Zero-point energy of HBF⁺ with the exact kinetic energy

In HBF⁺, let ρ₁ and ρ₂ be the vectors from the central B to H and F, in units of 1.176 and 1.214 Å, and θ the angle between them. Put uᵢ = 1/|ρᵢ|, zᵢ = 1 − uᵢ and d = cos θ + 1. With the commonest isotopes and the centre of mass removed, in cm⁻¹,

H = −12.09∇₁² − 0.6021∇₂² − (1.052∇₁ + 1.019∇₂)² + V₁ + V₂ + (12.09u₁² + 0.6021u₂²)(1200d + 1130d²) + W,
V₁ = 148000z₁² + 22000z₁³ + 10000z₁⁶,
V₂ = 443000z₂² − 355000z₂³ + 3000000z₂⁶,
W = −5600z₁z₂.

The potential was fitted to B3LYP/def2-TZVPP gradients near equilibrium, except for the sixth powers, which were added to keep each Vᵢ above most of its quadratic term. The rounded numbers define H. Bound the lowest of its levels E₀ ≤ E₁ ≤ … with zero angular momentum. All claims are about this model, not about experiment.

Bounds, including any figure marked "at least", are rounded outwards (lower ones down, upper ones up), and the coefficients of inequalities in the safe direction. Gaps and percentages come from the printed bounds.

Three steps lead to a solvable operator below H. The term with the sum of gradients is the central B atom's kinetic energy, which is nonnegative and is dropped. By Sturm's theorem V₁ ≥ 134000z₁² and V₂ ≥ 360000z₂². And completing squares, −5600z₁z₂ ≥ −1030z₁² − 7620z₂².

At zero angular momentum ψ depends only on the lengths ρᵢ and on c = cos θ, and on ρ₁ρ₂ψ each −∇ᵢ² acts as −∂²/∂ρᵢ² + uᵢ²L², with L² = −∂_c(1 − c²)∂_c. What is left therefore separates, since both bonds see the same angular operator L² + 1200d + 1130d². Its lowest levels λ are at least 49.38 and 151.51, as found in Legendre polynomials with the potential among high degrees replaced by its minimum.

Each bond is then a Kratzer problem k(−∂²/∂ρ² + λu²) + Dz², with levels D(1 − g/n²) for g = D/k and n = v + ½ + √(g + λ + ¼), v = 0, 1, …. For B–H, k = 12.09 and D = 134000 − 1030 = 132970, so g ≈ 10998.3 and the lowest has n − √g ≈ 0.736353 and an energy of at least 1847.78. For B–F, k = 0.6021 and D = 360000 − 7620 = 352380, so g ≈ 585252 and the lowest has n − √g ≈ 0.532436 and an energy of at least 489.98. Adding the two bonds' energies at the same λ, for quanta (v₁, v₂, angular), gives E₀ ≥ 2337.76 from (0, 0, 0), E₁ ≥ 3255.28 from (0, 1, 0), E₂ ≥ 3594.48 from (0, 0, 1) and E₃ ≥ 4169.21 from (0, 2, 0) (100 ms).

That bound on E₀ is 606 under the best upper bound below, or 21% of E₀. In the best trial state below (uncertified), the central atom's kinetic energy accounts for 397 of it, the lowered stretching curves for 145 and the cross terms for 13; the other 51 is gained by relaxing the state.

Now take ρ₁^106.4 exp(−106ρ₁) ρ₂^520.6 exp(−520ρ₂) (1 − cos θ)^42 times a polynomial in ρ₁, ρ₂ and cos θ. All integrals are rational multiples of its norm (3.0 s). The Ritz energy ε is an upper bound, and with E₁ ≥ 3255.28 and the variance σ², Temple's lower bound is ε − σ²/(3255.28 − ε), provided that the denominator is positive.

degree | functions | ε | σ² | Temple's bound | gap/E₀
0 | 1 | 2958 | 57550 | 2764 | 6.6%
2 | 10 | 2944.2 | 1853 | 2938.1 | 0.21%
4 | 35 | 2943.87 | 49.43 | 2943.70 | 0.0058%
6 | 84 | 2943.8637 | 0.7712 | 2943.8612 | 8.5×10⁻⁵%
8 | 165 | 2943.86363 | 0.009773 | 2943.86359 | 1.4×10⁻⁶%
10 | 286 | 2943.86363 | 0.0001254 | 2943.86362 | 3.4×10⁻⁷%

So 2943.86362 ≤ E₀ ≤ 2943.86363 for HBF⁺. The harmonic frequencies of this H are 2843.1, 1631.0, 719.2 and 719.2, and half their sum, 2956.25, is too high by at least 12. The best state has ⟨z₁⟩ = 0.0127, ⟨z₂⟩ = 0.00330 and ⟨d⟩ = 0.023, uncertified.

Gaps and ratios use the printed bounds unless stated. Intermediate decimals and uncertified values are each rounded from full precision. The final lower bound is the row of degree 10.